Choosing moments to bound the energy of a seven-site cluster with nine bonds in the Hubbard model

The seven sites have one orbital each, and the nine bonds are 1–2–3–4–5, 1–5, 1–6, 2–6, 2–7 and 3–6. The Hamiltonian is H = −t Σ hᵢⱼ + U Σ nᵢ↑nᵢ↓, where hᵢⱼ = Σσ (c†ᵢσ cⱼσ + h.c.) hops along a bond. Here t = −1 and U = 4, so energies are in units of |t|.

E₀ is the lowest energy of this finite lattice model with seven electrons. Which of 11 families of constraints raise a lower bound on it most cheaply?

Bounds are rounded outwards (lower ones down, upper ones up). Unless stated otherwise, gaps and percentages come from the printed numbers.

The one-electron levels are −1.913, −1.618, −1.322, 0.248, 0.618, 1.104 and 2.883, so seven free electrons leave an open shell, with one in the orbital at 0.248, at a total of −9.46. With the interaction, the best determinant found gives E₀ ≤ −3.436, and a Lanczos vector of spin 1/2 over 1225 determinants gives E₀ ≤ −4.361. Their difference, 0.925, serves as the correlation energy.

A ground state chosen with total Sᶻ = ½ makes the matrix ⟨A†B⟩ positive semidefinite for A, B in any list of operators, and has ⟨A†(Σnᵢ − 7)⟩ = ⟨A†(Sᶻ − ½)⟩ = 0, so the least ⟨H⟩ under these conditions is a lower bound. The first list has 1, cᵢσ, nᵢ, nᵢ↑nᵢ↓, cᵢ↑cᵢ↓, the spins Sᵢ and their adjoints. Averaging over the symmetry (1↔3, 4↔5) leaves 178 unknown moments, and the bound is −9.162. No state has the optimal moments found. They make site 2 empty, single and double with probabilities p₀ = 0.000, p₁ = 1.000 and p₂ = 0.000, for which Cauchy–Schwarz limits √(⟨h₁₂⟩² + ⟨h₂₃⟩² + ⟨h₂₆⟩² + ⟨h₂₇⟩²) to √(8p₁)(√p₀ + √p₂) = 0.00, yet they have √(0.618² + 0.618² + 0.939² + 1.434²) = 1.92.

At site 1 the equations of motion are
  [c₁↑, H] = c₂↑ + c₅↑ + c₆↑ + 4n₁↓c₁↑,
  [n₁↓c₁↑, H] = 4n₁↓c₁↑ + (n₁↓c₂↑ − S⁻₁c₂↓ + c†₂↓c₁↑c₁↓) + (n₁↓c₅↑ − S⁻₁c₅↓ + c†₅↓c₁↑c₁↓) + (n₁↓c₆↑ − S⁻₁c₆↓ + c†₆↓c₁↑c₁↓).
They suggest some of these 11 candidates, each taken together with adjoints, spin-rotated images and i ↔ j:
- Hubbard operators: nᵢ↓cᵢ↑ on the 7 sites
- hops: Σσ c†ᵢσ cⱼσ on the 9 bonds
- spin-flip hops: c†ᵢ↑cⱼ↓ on the 9 bonds
- spin-dressed electrons: Sᶻᵢcⱼ↑ + S⁻ᵢcⱼ↓ on the 9 bonds
- pair-dressed holes: c†ⱼ↓cᵢ↑cᵢ↓ on the 9 bonds
- exchange operators: Sᵢ·Sⱼ on the 9 bonds
- assisted hops: Σσ (nᵢ,−σ − ½)c†ᵢσ cⱼσ on the 9 bonds
- distant spin dressings: Sᶻᵢcₖ↑ + S⁻ᵢcₖ↓ on the 10 pairs i, k two bonds apart
- distant pairs: cᵢσ cₖσ′ on the 10 pairs i, k two bonds apart
- two-site density matrices: ρ ⪰ 0 on the 9 bonds
- three-site density matrices: ρ ⪰ 0 on the 13 connected triples

Each round tries every candidate left. The table gives the share of the remaining gap that it closes, and in brackets the moments that it adds. Of those that close at least 2% and a third of the round's largest share, the best per added moment is kept. A row ends when its family is kept. We stop after six rounds. Figures for sets whose bounds aren't printed use unrounded values.

candidate | round 1 | round 2 | round 3 | round 4 | round 5 | round 6
Hubbard operators | 81% (74) | 67% (40)
hops | 52% (137) | 28% (115) | 0% (115) | 1% (94) | 1% (66) | 3% (46)
spin-flip hops | 5% (247) | 13% (225) | 1% (225) | 3% (189) | 1% (154) | 1% (116)
spin-dressed electrons | <0.1% (286) | 28% (252) | 61% (340)
pair-dressed holes | 45% (236) | 10% (214) | 12% (308) | 13% (485) | 19% (645)
exchange operators | 0% (93) | <0.1% (93) | 0% (93) | <0.1% (87) | 0.2% (49) | 0.3% (49)
assisted hops | 53% (347) | 28% (313) | 3% (307) | 0.3% (295) | 0.3% (259) | 0.3% (219)
distant spin dressings | <0.1% (332) | 15% (332) | 21% (397) | 48% (647)
distant pairs | 11% (215) | 17% (215) | 0.2% (193) | 4% (193) | 0% (163) | 0% (123)
two-site density matrices | 47% (34)
three-site density matrices | 75% (1250) | 53% (1216) | 35% (1182) | 23% (988) | 14% (904) | 21% (726)

round | added | moments | largest block | seconds for the kept set | E₀ ≥ | gap/correlation energy
1 | two-site density matrices | 212 | 14 | 0.1 | −6.915 | 276%
2 | Hubbard operators | 252 | 14 | 0.2 | −5.216 | 92%
3 | spin-dressed electrons | 592 | 21 | 0.5 | −4.692 | 36%
4 | distant spin dressings | 1239 | 32 | 2.2 | −4.533 | 19%
5 | pair-dressed holes | 1884 | 43 | 4.6 | −4.501 | 15%
6 | three-site density matrices | 2610 | 43 | 12 | −4.471 | 12%

The spin-dressed electrons work together with the two-site density matrices: they raise the bound by under 0.001 in round 1, but by 0.710 in round 2. Once the Hubbard operators are in, the gain from three-site density matrices falls from 1.347 to 0.295. Leaving one family out of the final set multiplies its gap by 1.00 (two-site density matrices), 5.2 (Hubbard operators), 3.0 (spin-dressed electrons), 1.92 (distant spin dressings), 1.35 (pair-dressed holes) and 1.27 (three-site density matrices).

Here are some uncertified moments of the optima found, beside the symmetry-averaged trial state's. Some spin correlations are left out.

moment | round 1 | round 2 | round 6 | trial state
⟨n₁⟩ | 0.994 | 0.995 | 0.973 | 0.949
⟨n₂⟩ | 1.023 | 1.032 | 1.057 | 1.092
⟨n₄⟩ | 0.983 | 0.974 | 0.963 | 0.942
⟨n₆⟩ | 1.026 | 1.033 | 1.074 | 1.108
⟨n₇⟩ | 0.998 | 0.995 | 0.997 | 1.019
⟨n₁↑n₁↓⟩ | 0.068 | 0.093 | 0.101 | 0.099
⟨n₂↑n₂↓⟩ | 0.090 | 0.133 | 0.165 | 0.194
⟨n₄↑n₄↓⟩ | 0.065 | 0.082 | 0.090 | 0.090
⟨n₆↑n₆↓⟩ | 0.081 | 0.109 | 0.153 | 0.181
⟨n₇↑n₇↓⟩ | 0.069 | 0.050 | 0.064 | 0.069
⟨h₁₂⟩ | −0.807 | −0.675 | −0.548 | −0.531
⟨h₁₅⟩ | −1.213 | −1.008 | −1.123 | −1.255
⟨h₁₆⟩ | −0.843 | −0.785 | −0.689 | −0.613
⟨h₂₆⟩ | −0.787 | −0.790 | −0.880 | −1.076
⟨h₂₇⟩ | −1.218 | −0.990 | −1.024 | −0.929
⟨S₁·S₂⟩ | – | – | −0.056 | −0.036
⟨S₁·S₅⟩ | – | – | −0.364 | −0.413
⟨S₁·S₆⟩ | – | – | −0.143 | −0.072
⟨S₂·S₆⟩ | – | – | −0.205 | −0.291

The mean occupations per one-electron orbital, each rounded on its own, are:

level | round 1 | round 2 | round 6 | trial state
−1.913 | 1.967 | 1.844 | 1.791 | 1.775
−1.618 | 1.997 | 1.832 | 1.796 | 1.812
−1.322 | 1.861 | 1.706 | 1.748 | 1.800
0.248 | 0.760 | 0.781 | 0.882 | 0.992
0.618 | 0.311 | 0.508 | 0.390 | 0.241
1.104 | 0.093 | 0.276 | 0.272 | 0.249
2.883 | 0.010 | 0.053 | 0.121 | 0.132

With the multipliers checked in interval arithmetic, the families kept give −4.471 ≤ E₀ ≤ −4.361. For other values of U, here is the bracket with the first list and Hubbard operators, and the share of it that one more family closes.

U | −8 | −2 | 1 | 2 | 8 | 16
E₀ ≤ | −28.462 | −13.240 | −7.869 | −6.479 | −2.401 | −1.248
E₀ ≥ | −29.687 | −13.627 | −7.971 | −6.839 | −3.465 | −1.981
hops | 0% | 0% | 0% | 0% | 0% | 0%
spin-flip hops | <0.1% | 0.1% | 0% | 0% | 0% | 0%
spin-dressed electrons | 10% | 19% | 66% | 68% | 65% | 75%
pair-dressed holes | 25% | 34% | 33% | 21% | 5% | 4%
exchange operators | 0% | 0% | 0% | 0% | 0% | 0%
assisted hops | 7% | 0% | 1% | 1% | 6% | 14%
distant spin dressings | 7% | 23% | 47% | 39% | 12% | 6%
distant pairs | 0% | 0% | 0% | 0% | 0% | 0%
two-site density matrices | 19% | 4% | 9% | 6% | 5% | 8%
three-site density matrices | 56% | 51% | 49% | 46% | 38% | 44%